Density-matrix bounds for HAsNH as the As–N bond stretches, (8e, 7o)

The model geometry is planar Cs, with these bond lengths in Å: As–N 1.71; N–H1 1.03; As–H2 1.54. Angles: H1–N–As 107°, H2–As–N 97°. Dihedral: H1–N–As–H2 180°. From there As–N is set to r = 1.5, 1.71, 2.1, 2.5, 2.9, 3.4 and 4.3 Å, the pieces moving rigidly. At each point H is the Coulomb Hamiltonian of 8 electrons in the 7 natural orbitals of a ¹A′ CASSCF/cc-pVDZ solution, with 17 inner orbitals (13 a′, 4 a″) kept full. This finite model is defined by its integrals in double precision, and its lower bounds say nothing about the continuum.

Orbitals at 1.71 Å (Cs labels; main atomic weights):
1 (a′): on N; N 2s 69%, N 2p 19%
2 (a′): σ(N–H1); N 2p 58%, H1 1s 36%
3 (a′): σ(As–N); N 2p 62%, As 4p 33%
4 (a″): π(As–N); N 2p 55%, As 4p 44%
5 (a″): π*(As–N); As 4p 53%, N 2p 45%
6 (a′): σ*(As–N); As 4p 47%, N 2p 26%, non-valence 10%
7 (a′): σ*(N–H1); H1 1s 54%, N 2p 29%

E(r) is H's lowest singlet eigenvalue, in millihartree (mEh) from −2289.717 hartree. The correlation energy will mean its depth below the restricted Hartree–Fock solution of H that is reached from Φ, the closed-shell determinant of these orbitals with most weight in that state. How do the lower bounds hold up along this path, and do MP2 or coupled cluster fall below them?

Energy bounds are rounded outwards (lower ones down, upper ones up), and MP2, CCSD and CCSD(T) energies towards E. The bounds' gaps, and the percentages that follow, come from the printed numbers.

⟨H⟩ is linear in the one- and two-electron density matrices (the moments), so its minimum under conditions that every state obeys is a lower bound, here certified in interval arithmetic. The minimizing moments are called the optimum. With annihilators a, occupations n = a†a and their total N, ⟨B†B⟩ ≥ 0 for any linear combination B of monomials aa (D), a†a† (Q) or a†a (G). For aaa (T1) or a†aa (T2), the three-electron terms cancel in ⟨B†B + BB†⟩ ≥ 0. The moments are spin-invariant, and obey the sum rules ⟨X(N − 8)⟩ = ⟨XS_z⟩ = 0 for X = 1 or a†a.

Full CI gives the trial state Ψ (¹A′), which is numerically exact, so the gaps below are the lower bounds' own slack.
r | natural occupations | weight of Φ | correlation energy | E ≤
1.5 Å | 2.00 1.98 1.98 1.94 0.06 0.02 0.02 | 0.95 | 92.3 | −53.734
1.71 Å | 2.00 1.98 1.97 1.90 0.10 0.03 0.03 | 0.92 | 110 | −109.773
2.1 Å | 1.99 1.97 1.92 1.73 0.27 0.08 0.03 | 0.82 | 155 | −75.668
2.5 Å | 2.00 1.97 1.76 1.44 0.56 0.24 0.03 | 0.63 | 188 | −26.952
2.9 Å | 2.00 1.97 1.48 1.18 0.82 0.52 0.03 | 0.41 | 188 | −6.256
3.4 Å | 2.00 1.98 1.24 1.06 0.94 0.76 0.03 | 0.27 | 192 | 0.171
4.3 Å | 2.00 1.98 1.07 1.01 0.99 0.93 0.03 | 0.20 | 196 | 2.358

Lower bounds, with each gap as a share of the correlation energy:
r | DQ | DQG | DQG+T1 | DQG+T1+T2
1.5 Å | −445 (424%) | −59.34 (6.1%) | −56.40 (2.9%) | −54.046 (0.34%)
1.71 Å | −553 (403%) | −117.81 (7.3%) | −113.67 (3.5%) | −110.273 (0.45%)
2.1 Å | −636 (362%) | −89.22 (8.7%) | −82.25 (4.2%) | −76.803 (0.73%)
2.5 Å | −702 (359%) | −40.18 (7.0%) | −32.93 (3.2%) | −28.336 (0.74%)
2.9 Å | −753 (397%) | −16.75 (5.6%) | −9.34 (1.6%) | −6.819 (0.30%)
3.4 Å | −806 (420%) | −6.85 (3.7%) | −1.157 (0.69%) | 0.030 (0.073%)
4.3 Å | −875 (448%) | −2.39 (2.4%) | 1.805 (0.28%) | 2.326 (0.016%)
mean seconds | 0.05 | 0.09 | 0.2 | 1.4

Next is the DQG optimum, uncertified. An eigenvalue is the least value of a condition's mean square over B with coefficients of norm 1 (– if above −10⁻⁵).
r | DQG gap | largest difference from Ψ's occupations | T1 eigenvalue | T2 eigenvalue | gap closed by T1
1.5 Å | 5.606 | 0.0091 | −0.0032 | −0.0045 | 52%
1.71 Å | 8.037 | 0.017 | −0.0049 | −0.0072 | 52%
2.1 Å | 13.552 | 0.022 | −0.013 | −0.024 | 51%
2.5 Å | 13.228 | 0.083 | −0.023 | −0.038 | 55%
2.9 Å | 10.494 | 0.043 | −0.045 | −0.075 | 71%
3.4 Å | 7.021 | 0.058 | −0.060 | −0.097 | 81%
4.3 Å | 4.748 | 0.034 | −0.060 | −0.095 | 88%

At 1.71 Å, Ψ has the leading weights |2222000⟩ 0.921, |2220200⟩ 0.039, |2211110⟩ 0.015 (digits are occupations of that point's natural orbitals, in order). The DQG optimum violates T1, for example on orbitals 2 [σ(N–H1)], 3 [σ(As–N)], 6 [σ*(As–N)] and 7 [σ*(N–H1)]. Take B₁ = a₆↑a₂↓a₂↑ and B₂ = a₇↓a₃↑a₂↑ (braces are anticommutators).
rounded mean of | Ψ | DQG
{B₁†, B₁} = n₂↑n₂↓n₆↑ + (1−n₂↑)(1−n₂↓)(1−n₆↑) = 1 − n₂↑ − n₂↓ − n₆↑ + n₂↑n₂↓ + n₂↑n₆↑ + n₂↓n₆↑ | 0.0229 | 0.0243
{B₂†, B₂} = n₂↑n₃↑n₇↓ + (1−n₂↑)(1−n₃↑)(1−n₇↓) | 0.0032 | 0.0009
{B₁†, B₂} = [n₂↑ + (1−n₂↑)]a†₂↓a†₆↑a₇↓a₃↑ = a†₂↓a†₆↑a₇↓a₃↑ | −0.0070 | −0.0073
In the last column the cross term's size exceeds the Cauchy–Schwarz limit √(0.0243×0.0009) = 0.0047. For B = B₁ + 3B₂, ⟨B†B + BB†⟩ = 0.0243 + 9×0.0009 − 6×0.0073 = −0.0114, against 0.0097 in Ψ. Alone, this 2×2 block gives E ≥ −117.74, closing 0.9% of the gap.

That optimum also violates T2, for example on orbitals 3 [σ(As–N)], 5 [π*(As–N)] and 6 [σ*(As–N)]. For B = a†₅↓a₆↑a₃↑, {B†, B} = n₃↑(1−n₅↓)n₆↑ + (1−n₃↑)n₅↓(1−n₆↑) = n₅↓ − n₃↑n₅↓ + n₃↑n₆↑ − n₅↓n₆↑ has the mean 0.0011 in Ψ, but −0.0012 in that optimum. Alone, this inequality gives E ≥ −117.78, closing 0.4% of the gap.

At 2.1 Å, where the DQG gap is largest in mEh, Ψ has the leading weights |2222000⟩ 0.821, |2220200⟩ 0.109, |2211110⟩ 0.027. The DQG optimum violates T2, for example on orbitals 3 [σ(As–N)], 4 [π(As–N)] and 6 [σ*(As–N)]. Take B₁ = a†₆↓a₆↑a₃↑ and B₂ = a†₄↓a₄↑a₃↑.
rounded mean of | Ψ | DQG
{B₁†, B₁} = n₃↑n₆↑(1−n₆↓) + (1−n₃↑)(1−n₆↑)n₆↓ = n₆↓ + n₃↑n₆↑ − n₃↑n₆↓ − n₆↑n₆↓ | 0.007 | 0.002
{B₂†, B₂} = n₃↑n₄↑(1−n₄↓) + (1−n₃↑)(1−n₄↑)n₄↓ | 0.005 | −0.001
{B₁†, B₂} = [n₃↑ + (1−n₃↑)]a†₄↓a†₆↑a₆↓a₄↑ = a†₄↓a†₆↑a₆↓a₄↑ | 0.004 | 0.008
The last column's −0.001 for B₂ is already impossible, and the cross term makes it worse. For B = B₁ − B₂, ⟨B†B + BB†⟩ = 0.002 − 0.001 − 2×0.008 = −0.015, against 0.004 in Ψ. Alone, this 2×2 block gives E ≥ −88.72, closing 3.7% of the gap.

That optimum also violates T1, for example on orbitals 4 [π(As–N)], 5 [π*(As–N)] and 6 [σ*(As–N)]. Take B₁ = a₆↓a₅↑a₄↑ and B₂ = a₆↑a₅↑a₄↓.
rounded mean of | Ψ | DQG
{B₁†, B₁} = n₄↑n₅↑n₆↓ + (1−n₄↑)(1−n₅↑)(1−n₆↓) = 1 − n₄↑ − n₅↑ − n₆↓ + n₄↑n₅↑ + n₄↑n₆↓ + n₅↑n₆↓ | 0.006 | 0.004
{B₂†, B₂} = n₄↓n₅↑n₆↑ + (1−n₄↓)(1−n₅↑)(1−n₆↑) | 0.005 | −0.002
{B₁†, B₂} = [n₅↑ + (1−n₅↑)]a†₄↑a†₆↓a₆↑a₄↓ = a†₄↑a†₆↓a₆↑a₄↓ | 0.004 | 0.008
The last column's −0.002 for B₂ is already impossible, and the cross term makes it worse. For B = B₁ − B₂, ⟨B†B + BB†⟩ = 0.004 − 0.002 − 2×0.008 = −0.014, against 0.003 in Ψ. Alone, this 2×2 block gives E ≥ −88.85, closing 2.7% of the gap.

At 4.3 Å, Ψ has the leading weights |2211110⟩ 0.243, |2222000⟩ 0.204, |2220200⟩ 0.198. The DQG optimum violates T1, for example on orbitals 3 [σ(As–N)], 4 [π(As–N)], 5 [π*(As–N)] and 6 [σ*(As–N)]. Take B₁ = a₅↓a₅↑a₃↑ and B₂ = a₆↓a₅↑a₄↑.
rounded mean of | Ψ | DQG
{B₁†, B₁} = n₃↑n₅↑n₅↓ + (1−n₃↑)(1−n₅↑)(1−n₅↓) = 1 − n₃↑ − n₅↑ − n₅↓ + n₃↑n₅↑ + n₃↑n₅↓ + n₅↑n₅↓ | 0.375 | 0.499
{B₂†, B₂} = n₄↑n₅↑n₆↓ + (1−n₄↑)(1−n₅↑)(1−n₆↓) | 0.165 | 0.025
{B₁†, B₂} = [n₅↑ + (1−n₅↑)]a†₃↑a†₅↓a₆↓a₄↑ = a†₃↑a†₅↓a₆↓a₄↑ | 0.248 | 0.187
In the last column the cross term's size exceeds the Cauchy–Schwarz limit √(0.499×0.025) = 0.112. For B = B₁ − 2B₂, ⟨B†B + BB†⟩ = 0.499 + 4×0.025 − 4×0.187 = −0.149, against 0.043 in Ψ. Alone, this 2×2 block gives E ≥ −2.34, closing 1.1% of the gap.

MP2, CCSD (iterated from the CISD amplitudes) and CCSD(T) are floating-point values for the same H, on the restricted Hartree–Fock solution that Φ relaxes to. A value below a lower bound is marked with the first rung that shows it. A – means that the method was not run, the reference being too poor, or did not converge. Unmarked values lie above E.
r | HOMO–LUMO gap (hartree) | MP2 | CCSD | CCSD(T)
1.5 Å | 0.70 | −45.2 | −52.99 | −53.19
1.71 Å | 0.53 | −99.9 | −108.41 | −108.74
2.1 Å | 0.35 | −63.9 | −71.6 | −72.8
2.5 Å | 0.31 | 105.8 | −11.5 | −92.8 < DQG
2.9 Å | 0.31 | 154.0 | – | –
3.4 Å | 0.29 | 166.8 | – | –
4.3 Å | 0.28 | 173.5 | – | –
CCSD(T) is below this H's exact energy at 2.5 Å, by at least −28.336 − (−92.8) = 64.464 mEh (34% of the correlation energy).

One point's lower bound and another's upper bound enclose E(4.3 Å) − E(1.71 Å), which the trial energies put at 112.131.
conditions | at least | at most | width over that
DQG | −2.39 − (−109.773) = 107.383 | 2.358 − (−117.81) = 120.168 | 11%
DQG+T1 | 1.805 − (−109.773) = 111.578 | 2.358 − (−113.67) = 116.028 | 4.0%
DQG+T1+T2 | 2.326 − (−109.773) = 112.099 | 2.358 − (−110.273) = 112.631 | 0.47%
DQG proves that 1.71 Å is the lowest of these points in this orbital space, whereas DQ cannot rule out 1.5 Å, 2.1 Å, 2.5 Å, 2.9 Å, 3.4 Å or 4.3 Å.